Moment hierarchy for the spin-1/2 Heisenberg model on the plaquette square lattice, J = (0.5, 1)

Spins 1/2 sit on the infinite plaquette square lattice. Its 2D cell has four sites (A1 to A4), and A2(0,−1) is A2 shifted by (0,−1) cells. Each cell's eight bonds form two symmetry classes:
class 1, J₁ = 0.5: A1–A2, A1–A4, A2–A3, A3–A4 (making squares)
class 2, J₂ = 1: A1–A2(0,−1), A1–A4(−1,0), A2–A3(−1,0), A3–A4(0,1) (making squares)
H = Σ J Sᵢ·Sⱼ counts each bond once, with ħ = 1. Bound the ground-state energy per site, e.

Bounds and proved ranges are rounded outwards (lower ends down, upper ends up), and a tiny safety margin can shift even round values. Gaps and percentages come from the printed numbers.

Let c₁, c₂ be the means of ⟨S·S⟩ over each class. Then e = 0.5 c₁ + c₂. Squares give a first bound. Their four-spin terms cancel by S×S = iS, and an unbonded pair is given its extreme S·S.
Let S be A1's spin, and L₁ the sum over A2, A4 and L₂ the sum over A2(0,−1), A4(−1,0). For U = −2.3 S − 0.22 L₁ − 0.5 L₂ + iS×(0.43 L₁ + L₂) and V = 1.15 + S·(0.43 L₁ + L₂),
  0 ≤ U†·U + V² = 5.29 + 3.6049 S·L₁ + 7.2 S·L₂ + 0.187075 L₁² + 0.865 L₁·L₂ + L₂².
On average S·L₁ = 2c₁, S·L₂ = 2c₂, L₁² ≤ 2, L₁·L₂ ≤ 1 and L₂² ≤ 2, so 7.2098 c₁ + 14.4 c₂ ≥ −8.52915.
Multiplying by 5/72 gives e ≥ −0.59231 + R, with the remainder R = −0.00069 c₁ (rounded away from zero). Since c₁ ≤ 1/4, R ≥ −0.00018. So e ≥ −0.5925.

Any state bounds e from above. These repeat a unit along the given cell vectors, perhaps with commuting or disjoint gates on top, so that interval arithmetic can evaluate them on the infinite lattice.
optimized unit | repeated by | e ≤
four unentangled spins | (1,0) (0,1) | −0.375 + 10⁻⁶
four spins with 8 commuting gates exp(−iθSᶻSᶻ), one a bond, in local axes | (1,0) (0,1) | −0.4973
one 16-site cluster | (2,0) (0,2) | −0.5195
one 16-site cluster joined by three 4-site gates | (2,0) (0,2) | −0.5269

The matrix ⟨P†Q⟩ over any list of operators is positive semidefinite in every state. A ground state averaged over symmetries keeps its energy, so entries can be equated under translations and 8 point operations, and many vanish or coincide by spin symmetries and time reversal. Optimizing over the remaining entries, or moments, is a semidefinite program, whose dual certificate is verified in interval arithmetic. The list is centred on A1, with 1 included, and reach is the sum of an operator's sites' distances from the centre, in bonds. For example, with A1, A2, A2(0,−1) as sites 0 to 2, the matrix's real part, summed over components, includes
P \ Q | S₀ | S₁ | S₂ | iS₀×S₁ | iS₀×S₂
S₀ | 3/4 | c₁ | c₂ | −c₁ | −c₂
S₁ | c₁ | 3/4 | ⟨S₁·S₂⟩ | c₁ | 0
S₂ | c₂ | ⟨S₁·S₂⟩ | 3/4 | 0 | c₂
iS₀×S₁ | −c₁ | c₁ | 0 | 3/8 − (1/2)c₁ | (1/2)⟨S₁·S₂⟩
iS₀×S₂ | −c₂ | 0 | c₂ | (1/2)⟨S₁·S₂⟩ | 3/8 − (1/2)c₂

rung | operators added (how many) | moments | e ≥ | relative gap to −0.5269 | uncertified c₁, c₂ | seconds
1 | Sᵢ to reach 1 (5) | 6 | −1.1251 | 114% | −0.750, −0.750 | <0.1
2 | Sᵢ to reach 5 (61) | 80 | −1.1251 | 114% | −0.750, −0.750 | <0.1
3 | Sᵢ·Sⱼ on bonds to reach 7 (64) | 218 | −0.7504 | 42% | −0.488, −0.506 | 0.1
4 | Sᵢ×Sⱼ on bonds to reach 5 (36) | 361 | −0.5559 | 5.5% | −0.234, −0.439 | 0.2
5 | rank-2 SᵢSⱼ on bonds to reach 5 (36) | 361 | −0.5559 | 5.5% | −0.234, −0.439 | 0.2
6 | products of spins two steps apart to reach 2 (42) | 743 | −0.5508 | 4.5% | −0.223, −0.439 | 0.5
7 | three-spin products to reach 3 (72) | 1268 | −0.5483 | 4.1% | −0.219, −0.439 | 2
8 | Sᵢ to reach 8 (145); Sᵢ·Sⱼ on bonds to reach 13 (196); Sᵢ×Sⱼ on bonds to reach 11 (144); rank-2 SᵢSⱼ on bonds to reach 11 (144); products of spins two steps apart to reach 6 (282); three-spin products to reach 5 (136) | 6860 | −0.5439 | 3.2% | −0.207, −0.440 | 130
Rank 2 is the symmetric traceless part of the tensor product, and pairs two steps apart get all three products. Three-spin products live on connected triples, as Sᵢ(Sⱼ·Sₖ) and Sᵢ·(Sⱼ×Sₖ). The levels of a two-arm star require 2c₂ ≥ −1, but rungs 1, 2 and 3 have −1.500, −1.500 and −1.012. Rung 4 has −0.878.

Starting from rung 7's −0.5483, each group of operators is either dropped or extended by one shell, and the extensions' gains were used to choose rung 8:
operators | e ≥ if dropped | next reach (how many) | moments | e ≥ if extended
Sᵢ | −0.5537 | 6 (85) | 1546 | −0.5479
Sᵢ·Sⱼ on bonds | −0.5485 | 9 (100) | 1438 | −0.5482
Sᵢ×Sⱼ on bonds | −0.5542 | 7 (64) | 1540 | −0.5471
rank-2 SᵢSⱼ on bonds | −0.5483 | 7 (64) | 1540 | −0.5483
products of spins two steps apart | −0.5494 | 4 (138) | 1858 | −0.5472
three-spin products | −0.5508 | 4 (88) | 1499 | −0.5479
Dropping Sᵢ×Sⱼ on bonds costs most, 0.0059 or 28% of that rung's gap. Adding Sᵢ·Sⱼ on bonds gained 0.3747 at first, but only 0.0002 of that is lost by dropping them now.

Rung 8 raises the −0.5925 worked out above to −0.5439, with a separate certificate that isn't printed. So −0.5439 ≤ e ≤ −0.5269, which is 0.1519 to 0.1689 below the unentangled state's −0.375. Quantum Monte Carlo on 1024 sites at temperature 1/40 gives an uncertified −0.5358 ± 0.0001, 48% of the way from the lower bound to the upper. Minimizing and maximizing a mean under rung 7 and e ≤ −0.5269 bounds it too.
symmetry-averaged mean | rung 8, uncertified | best trial state | proved range
c₁ | −0.207 | −0.179 | −0.336 to −0.071
c₂ | −0.440 | −0.437 | −0.492 to −0.359
S·S on A1–A3 (2 steps) | 0.124 | not run | −0.051 to 0.224
S·S on A1–A3(−1,0) (2 steps) | 0.158 | not run | 0.055 to 0.227
S·S on A1–A2(1,0) (3 steps) | −0.116 | not run | −0.247 to 0.054
S·S on A1–A2(1,−1) (3 steps) | −0.133 | not run | −0.246 to −0.014
S·S on A1–A1(1,1) (4 steps) | 0.109 | not run | not run

At other values of J₁, rung 7 and a state with commuting gates, its repeating unit and angles chosen afresh for each row, give these bounds, beside the rung's uncertified means:
J₁ | e ≥ | e ≤ | relative gap | c₁ | c₂ | S·S on A1–A3
−0.1 | −0.5012 | −0.4180 | 20% | 0.02 | −0.50 | 0.01
0.1 | −0.5013 | −0.4186 | 20% | −0.03 | −0.50 | 0.01
0.3 | −0.5144 | −0.4535 | 13% | −0.11 | −0.48 | 0.06
0.7 | −0.5992 | −0.5493 | 9.1% | −0.29 | −0.40 | 0.18
0.9 | −0.6611 | −0.6080 | 8.7% | −0.33 | −0.36 | 0.20
1.3 | −0.8055 | −0.7397 | 8.9% | −0.39 | −0.30 | 0.22